Proving the ground-state spin of a dimer of corner-sharing t₂g ions with eight electrons as the crystal field varies

The cluster has six orbitals and eight electrons, with model parameters in eV:
- ion A: orbitals xz, yz and xy at ε = 0; U = 5, J = 0.8
- ion B: orbitals xz, yz and xy at ε = −2; U = 5, J = 0.8
Each atom has Σ εᵢnᵢ + U Σ nᵢ↑nᵢ↓, plus Kanamori's (U − 5J/2)nᵢnⱼ − 2J Sᵢ·Sⱼ + J(c†ᵢ↑c†ᵢ↓cⱼ↓cⱼ↑ + h.c.) for each pair of its orbitals. The hopping −t Σσ (c†ᵢσ cⱼσ + h.c.) has t = 0.7 for A(xz)–B(xz) and A(yz)–B(yz).

Let H(λ) be this Hamiltonian with λ eV added to the levels of A(xy) and B(xy). E(S) is the finite model's lowest energy with eight electrons and total spin S. Which spin is lowest at each point of 1.5 ≤ λ ≤ 4?

Lower bounds are rounded down, intervals where the spin is proved are rounded inwards, and those that contain a crossing outwards. Percentages come from the printed intervals.

Values on a grid prove nothing in between, but each E is a minimum of functions linear in λ, and so is concave. It therefore lies above the chord through any two lower bounds, between their points, and below the straight line ⟨H(λ)⟩ of any one trial state, whose slope is that state's occupation of the raised orbitals. The lower bounds below come from verified Cholesky factorizations (the numbers of multiplets are 105 for S = 0 and 15 for S = 2; 0.08 s in all), and the lines from the lowest state at each point, rounded upwards.

λ | E(0) ≥ | line above E(0) | E(2) ≥ | line above E(2) | other spins ≥
1.5 | 33.8690 | 30.8691 + 2.0001λ | 33.3462 | 30.3463 + 2.0001λ | 33.6534
2.5 | 35.5621 | 35.1896 + 0.1491λ | 35.3462 | 30.3463 + 2.0001λ | 35.6098
2.615 | 35.5786 | 35.2177 + 0.1381λ | 35.5762 | 30.3463 + 2.0001λ | 35.7322
4 | 35.7101 | 35.4486 + 0.0654λ | 38.3462 | 30.3463 + 2.0001λ | 37.1768

Between λ = 4 and 2.615, the chord under E(2) minus the line 35.4486 + 0.0654λ above E(0) goes from 2.6360 to −0.043421, which gives S = 0 from 4 down to 2.638. The points were chosen one at a time, each near the middle of a long stretch that was still open. Using every interval's chords and the lines from its two ends, they decide this much:

point added | proved | share of the range left open
1.5 and 4 | S = 2 on (1.5, 1.91); S = 0 on (2.91, 4) | 40%
2.5 | S = 2 on (1.5, 2.613); S = 0 on (2.617, 4) | 0.16%
2.615 | S = 2 on (1.5, 2.61606); S = 0 on (2.61642, 4) | 0.014%

The quintet and the singlet cross somewhere in 2.61606 ≤ λ ≤ 2.61642. At λ = 2.615 their lines' slopes are 2.0001 and 0.1381, so raising λ favours the singlet.